LiH³⁺ along a magnetic field of 2.4e8 T

Nuclei of charges 3 and 1 are fixed on the z axis at −0.2 and 0.2, at distances r₁ and r₂ from the electron. In atomic units the nonrelativistic electron has H = ½(p + A)² − 500 − 3/r₁ − 1/r₂, with A = 500(−y, x, 0), so B = 1000, and the lowest Landau level is at 0. In the 3D continuum, enclose E, the lowest level with L_z = −3.

Bounds, including those on constants and percentages, are rounded outwards (lower ones down, upper ones up), as are the least and greatest depths. Gaps and percentages come from the printed numbers.

A share 0.022 of p²/2 holds the united charge's level n = 4 at −0.5/0.022, and lowers the Landau level by 2000(1 − √0.978) ≈ 22.1, so E ≥ −44.9.

The Landau level n costs 1000n. Let Vₙ(z) be the attraction's element between levels 0 and n. A unit charge at the origin has V₀ = √500·[(15 − 18ζ² + 12ζ⁴ − 8ζ⁶)g + 30ζ − 16ζ³ + 8ζ⁵]/48, with ζ = √500·|z| and g = √π exp(ζ²) erfc ζ. That peaks at (5/16)√(500π) ≤ 12.39, where (Vₙ/V₀)² = 1/16, 9/640 and 5/1024 for n = 1, 2, 3, and falls as 1/|z| − 0.004/|z|³. On n ≥ 1, a computed matrix norm gives 1/r ≤ 0.43n√B, so the attraction uses at most 4·0.43/√1000 ≤ 0.055 of those levels' cost. Completing the square on them puts E between the lowest levels of the 1D wells V₀ (of all the nuclei) and
  W = V₀ + Y/0.945,  Y = Σ Vₙχₙ over all n ≥ 1.
Freezing z gives χₙ = Vₙ/(1000n), and Schur's test allows the smoothed χₙ = (1000n + ½p_z²)⁻¹Vₙ. The table's Y is summed from unrounded Vₙ.
z | axial attraction | V₀ | V₁ | V₂ | frozen Y | smoothed Y
−0.2 | ∞ | 39.6 | 9.32 | 4.4 | 0.10 | 0.086
0 | 20.0 | 18.3 | 0.726 | 0.064 | 5.3e-4 | 5.9e-4
0.2 | ∞ | 19.7 | 3.18 | 1.5 | 0.012 | 0.010
0.2225 | 51.5 | 18.8 | 2.77 | 1.2 | 0.0086 | 0.0078
0.245 | 29.0 | 17.2 | 2.03 | 0.71 | 0.0044 | 0.0044
0.29 | 17.2 | 14.1 | 0.961 | 0.21 | 9.5e-4 | 0.0011
0.38 | 10.7 | 10.1 | 0.263 | 0.024 | 6.9e-5 | 7.8e-5
0.65 | 5.75 | 5.69 | 0.0300 | 5.1e-4 | 9.0e-7 | 9.2e-7
2 | 1.92 | 1.92 | 9.03e-4 | 1.0e-6 | 8.2e-10 | 8.2e-10

The nodes of u″ = −q²u, q² = 2(depth + ε), count the levels below ε. Take ε = −23.6 with the frozen W's greatest depth in each step, and ε = −18.4 with V₀'s least. Start from u′/u = 4.80 and 6.07, for the depths 12.1 and 0 further left, and carry q and u′/u unrounded.
z | greatest | q | final u′/u | least | q | final u′/u
−0.47 to −0.38 | 16.7 | 3.71i | 4.23 | 12 | 3.58i | 4.70
−0.38 to −0.33 | 21.1 | 2.24i | 3.70 | 16.6 | 1.90i | 3.95
−0.33 to −0.29 | 26.2 | 2.28 | 3.04 | 21 | 2.28 | 3.23
−0.29 to −0.26 | 31.3 | 3.92 | 2.36 | 26.1 | 3.92 | 2.52
−0.26 to −0.23 | 36.8 | 5.14 | 1.46 | 31.1 | 5.04 | 1.63
−0.23 to −0.2 | 39.8 | 5.69 | 0.456 | 36.6 | 6.03 | 0.501
−0.2 to −0.16 | 39.8 | 5.69 | −0.847 | 35.3 | 5.81 | −0.858
−0.16 to −0.14 | 35.4 | 4.86 | −1.34 | 31.8 | 5.18 | −1.42
−0.14 to −0.11 | 32 | 4.10 | −1.93 | 27.2 | 4.20 | −2.04
−0.11 to −0.07 | 27.3 | 2.72 | −2.41 | 22.6 | 2.90 | −2.59
−0.07 to −0.03 | 22.8 | 1.26i | −2.60 | 19.7 | 1.61 | −3.00
−0.03 to 0.1 | 19.8 | 2.76i | −2.44 | 16.9 | 1.73i | −4.25
0.1 to 0.2 | 19.8 | 2.76i | −2.23 | 17.1 | 1.61i | −6.91
Beyond 0.2 the depths 19.8 and 0 add a node if u′/u < −2.76 and −6.07. With 0 and 1 nodes, −23.6 ≤ E ≤ −18.4.

With fine steps, and χ₁ to χ_N smoothed and used in the trial f(z)(|0⟩ + Σχₙ|n⟩):
N | lower | upper | gap/binding | seconds
0 | −21.218 | −21.193 | 0.12% | 0.5
1 | −21.2161 | −21.2112 | 0.023% | 0.5
3 | −21.2159 | −21.2130 | 0.014% | 0.5
10 | −21.2159 | −21.2131 | 0.013% | 0.5
40 | −21.2159 | −21.2131 | 0.013% | 0.5
Relative gaps use the electron's binding energy at the best upper bound, 21.2131, or about 577 eV. The adiabatic approximation, which keeps V₀ alone, has its level between −21.1944 and −21.1934. So the fine steps account for a gap of at most 0.0048%, and that approximation misses between 0.088% and 0.11% of the binding. The binding energy is overstated 2.1 times by the shared kinetic energy.

The adiabatic state has ⟨V₀⟩ ≈ 25.4, ⟨z⟩ ≈ −0.16 and √⟨z²⟩ ≈ 0.245 (uncertified), and rms distance from the axis √(8/1000) ≈ 0.0894.

At spacing R the nuclei repel with 3/R:
R | E from | to | total from | to
0.1 | −25.200 | −25.195 | 4.800 | 4.805
0.2 | −23.737 | −23.733 | −8.737 | −8.733
0.3 | −22.311 | −22.308 | −12.311 | −12.308
0.4 | −21.216 | −21.213 | −13.716 | −13.713
0.6 | −19.958 | −19.955 | −14.958 | −14.955
0.8 | −19.392 | −19.388 | −15.642 | −15.638
1.6 | −18.693 | −18.689 | −16.818 | −16.814
These points don't bracket a minimum. A lone Li²⁺ with L_z = −3 has its lowest level between −18.061 and −18.057, below every total here.